Sums of squares for the gap of a qubit chain with a matrix-product ground state

On an infinite chain with the states |0⟩, |1⟩, Ω has amplitudes ⋯A(s₁)A(s₂)⋯, where
A(0) = [[0,1], [0,−1]]
A(1) = [[1,0], [1,−1]]
In H = Σhᵢ, each h projects 3 adjacent sites on the kernel of their density matrix in Ω. Bound the bulk gap Δ.

All bounds are rounded outwards (lower ones down, upper ones up). The percentage width comes from the printed bounds, as does the percentage after “at least”, which is rounded down.

The entries of A(s₁)A(s₂)A(s₃) give the 3-site states that occur in Ω:
(1,1): −|001⟩ + |101⟩ + |111⟩
(1,2): |000⟩ + |001⟩ + 2|010⟩ + |011⟩ − |100⟩ − |101⟩ + |110⟩
(2,1): |001⟩ + 2|101⟩ + |111⟩
(2,2): −|000⟩ − |001⟩ − 2|010⟩ − |011⟩ − 2|100⟩ − 2|101⟩ − |110⟩ − |111⟩
They span 4 of 8 dimensions. Products of length 2 span all 2×2 matrices and 3 sites have exactly 4 zero-energy states. So on any longer stretch those differ only by their end indices, and Ω is the infinite chain's only one. The range of h is the orthogonal complement, spanned by these orthogonal vectors (squared norms in brackets):
φ₁ = |000⟩ − |011⟩ (2)
φ₂ = |000⟩ − |010⟩ + |011⟩ (3)
φ₃ = |001⟩ + |100⟩ − 2|101⟩ − 2|110⟩ + 3|111⟩ (19)
φ₄ = 19|000⟩ − 12|001⟩ + 38|010⟩ + 19|011⟩ − 12|100⟩ + 24|101⟩ − 90|110⟩ − 36|111⟩ (12426)

The transfer map E(X) = ΣA(s)XA(s)ᵀ is [[1,0,0,1], [1,−1,0,−1], [1,0,−1,−1], [1,−1,−1,2]] on X₁₁,X₁₂,X₂₁,X₂₂. From (x + 1)(x − 1)(x² − x − 5) = 0 its top eigenvalue is λ = (1 + √21)/2, with left eigenvector L = [[1,−1], [−1,3.791]] and right R = [[1,−0.2087], [−0.2087,1.791]]. The next in modulus is −1.79, so the correlation length is 2.25.

Upper bound. Superpose, with phases zˣ = e^(ikx), the states in which site x has B in place of A, where B(0) = e₁₁, B(1) = −2e₁₂ + 3e₂₁ − 4e₂₂ in matrix units eᵢⱼ. A term of H feels only the copies with B under it, and each φ contributes (from unrounded λ, L and R, here and below):
φ | N = ⟨φ|BAA + zABA + z²AAB⟩ | tr(N†LNR)/‖φ‖²
φ₁ | (−1+z+3z²)e₁₁ + (−1−4z−2z²)e₁₂ + (−z−3z²)e₂₁ + (4z+2z²)e₂₂ | 170.97 + 148.62 cos k + 1.5826 cos 2k
φ₂ | (1−z−4z²)e₁₁ + (−2−3z+2z²)e₁₂ + (z+4z²)e₂₁ + (3z−2z²)e₂₂ | 98.924 − 26.725 cos k − 17.670 cos 2k
φ₃ | (−3−8z−11z²)e₁₁ + (3+3z+6z²)e₁₂ + (−5−5z)e₂₁ + (5+5z)e₂₂ | 36.177 + 24.771 cos k − 5.3254 cos 2k
φ₄ | (55+77z−z²)e₁₁ + (439+78z−34z²)e₁₂ + (60+79z+19z²)e₂₁ + (510+168z−38z²)e₂₂ | 116.76 + 63.544 cos k − 15.892 cos 2k
The sum 422.8 + 210.2 cos k − 37.30 cos 2k, over λ³tr(LR) = 178.5, is the energy per site: 0.9821 at k = π. Less their component 1.58 along Ω, copies 0,1,2,3 sites apart overlap by 3.55, −1.38, 0.968, −0.590, and the Fourier sum of all overlaps is the squared norm per site, 11.59. So Δ ≤ 0.0848. The single mode Σₓe^(ikx)(Oₓ − ⟨O⟩)Ω with O = |0⟩⟨0| and k = π gives 0.195. Optimizing B on 1, 2, 3, 4, 5, 6 sites (4, 8, 16, 32, 64, 128 parameters, 0.1 s) gives Δ ≤ 0.08474, 0.08439, 0.08429, 0.08428, 0.08428, 0.08428 at k = π.

Lower bounds. Let εₘ be the least nonzero level of m consecutive terms with open ends. Terms more than 2 apart commute, so their products are ≥ 0, and ‖h‖ ≤ 1. Squaring the block and adding its translates, as Knabe did, then gives Δ ≥ (mεₘ − 2²)/(m − 2), which no length below makes positive. More flexibly, a semidefinite program makes Σᵢⱼhᵢhⱼ/(m − |i − j|) − γΣhᵢ/m + Y⊗1 − 1⊗Y ≥ 0 on the block, where Y acts on the excited states of m − 1 terms, within each class of strings that they connect. Over all translates Y cancels and only distant products are missing, so H² ≥ γH and Δ ≥ γ.
m | largest matrix | εₘ ≥ | unknowns in Y | γ | seconds
3 | 32 | 0.2817 | 78 | 0.0767 | 0.03
4 | 64 | 0.2132 | 406 | 0.0828 | 0.1
5 | 128 | 0.1818 | 1830 | 0.08400 | 3
6 | 256 | 0.1569 | – | not run | 0.04
7 | 512 | 0.1420 | – | not run | 0.3

What mattered at m = 5. Each version of that inequality is limited by a worst block state (uncertified), whose products at distance 0, 1, … add up to about the best γ, in units of its energy. With Y = 0 it has 17, 17, 32, 17, 17% of its energy on successive terms, whereas Y forces equal shares.
version | products by distance | γ
Y = 0 | 1.000, −0.643, −0.498, 0.002, 0.003 | none
no products beyond distance 2 | 1.0000, −0.5809, −0.3375 | 0.0815
full | 1.0000, −0.5882, −0.3295, 0.0011, 0.0006 | 0.08400

So 0.08400 ≤ Δ ≤ 0.08428, a width of 0.33% of the upper bound. The level ε₇ exceeds Δ by at least 68%. A ring of 14 sites has gap 0.08428 (uncertified).